Casimir bounds for Mn₁₀ as a three-armed dendrimer

All 10 sites are Mn³⁺ (s = 2). H = Σ J Sᵢ·Sⱼ over 9 bonds (model values, cm⁻¹):
J = 20 on 2–5, 2–6, 3–7, 3–8, 4–9, 4–10
J = 12 on 1–2, 1–3, 1–4
Bound E₀, the lowest of its 9,765,625 energies, by splitting H into solvable pieces.

Bounds are rounded outwards (lower ones down, upper ones up). Gaps, the slack and its shares come from the printed numbers.

If H is a sum of pieces, E₀ is at least the sum of their lowest eigenvalues. S(A) sums the spins on the sites A, so S(A)² = Σ s(s+1) + 2Σ Sᵢ·Sⱼ. Two such spins of sizes a and b, coupled to c (written a ⊗ b → c), have S(A)·S(B) = [c(c+1) − a(a+1) − b(b+1)]/2. Images are under the 48 symmetries generated by (9 10), (7 8), (3 4)(7 9)(8 10), (5 6) and (2 3)(5 7)(6 8).

Minimizing each bond, E₀ ≥ −3×12×2×(2 + 1) − 6×20×2×(2 + 1) = −936. That would need S₁·S(2,3,4) = −3×6 = −18, below its minimum −14.

A star is a site with some of its neighbours. A linear program shares the couplings among stars:
  12 S₂·S(1,5,6) ≥ −12×2×(6 + 1) = −168; likewise S₃·S(1,7,8) and S₄·S(1,9,10)
  8 S₂·S(5,6) ≥ −8×2×(4 + 1) = −80; likewise S₃·S(7,8) and S₄·S(9,10)
Pairs in several pieces get their full J: 12 + 8 = 20 on 2–5 (and pairs equivalent by symmetry). So E₀ ≥ −3×168 − 3×80 = −744.

Any state's mean energy bounds E₀ from above. A collinear state with 2, 3, 4 down satisfies every bond and gives −6×80 − 3×48 = −624. In a coupled state Sᵢ acts as gᵢS(A) (projection theorem), with g = 1 at first. Joining A to B adds the energy K times the product S(A)·S(B), where K = Σ J gᵢgⱼ over the bonds between them:
  Align S(1,5,6) to 6: g = 1/3.
  Align S(7,8) to 4: g = 1/2.
  Align S(9,10) to 4: g = 1/2.
  S₃ with S(7,8), 2 ⊗ 4 → 2: product (6 − 6 − 20)/2 = −10, K = 2×20×(1/2) = 20, energy −200; g scales by (6 − 10)/6 = −2/3 and 5/3.
  S(1,5,6) with S₂, 6 ⊗ 2 → 4: product (20 − 42 − 6)/2 = −14, K = 12×(1/3) + 2×20×(1/3) = 52/3, energy −728/3; g scales by (42 − 14)/20 = 7/5 and −2/5.
  S(1,2,5,6) with S(3,7,8), 4 ⊗ 2 → 6: product (42 − 20 − 6)/2 = 8, K = 12×(−2/3)×(7/15) = −56/15, energy −448/15; g scales by (20 + 8)/42 = 2/3 and 1/3.
  S₄ with S(9,10), 2 ⊗ 4 → 2: product (6 − 6 − 20)/2 = −10, K = 2×20×(1/2) = 20, energy −200; g scales by (6 − 10)/6 = −2/3 and 5/3.
  S(1,2,3,5,6,7,8) with S(4,9,10), 6 ⊗ 2 → 8: product (72 − 42 − 6)/2 = 12, K = 12×(−2/3)×(14/45) = −112/45, energy −448/15.
So E₀ ≤ −2×200 − 728/3 − 2×448/15 = −702.4, with S = 8.

method | certified E₀ | relative gap to −727.12
9 bonds | ≥ −936.00 | 29%
+ 16 stars | ≥ −744.00 | 2.3%
+ mixtures of S(A)², S(B)², S(A)·S(B) (0.2 s) | ≥ −744.00 | 2.3%
SDP, ⟨O†O⟩ ≥ 0 for O linear in the spins (7 moments, <0.1 s) | ≥ −936.01 | 29%
SDP, O quadratic (86 moments, 0.1 s) | ≥ −727.82 | 0.096%
collinear | ≤ −624.00 | 14%
coupled | ≤ −702.40 | 3.4%
matrix-product state (80 multiplets kept, S = 8, 2 s) | ≤ −727.12 | 0

Uncertified ⟨Sᵢ·Sⱼ⟩, averaged over images, in the matrix-product state (coupled state in brackets): −4.00 (−3.21) on 1–2, −4.86 (−4.89) on 2–5. The last split's slack, −727.12 + 744 = 16.88, divides among its pieces by how far their means in that state (from unrounded correlations) exceed their minima:
piece | mean | minimum | share with images
12 S₂·S(1,5,6) | −164.65 | −168 | 60%
8 S₂·S(5,6) | −77.73 | −80 | 40%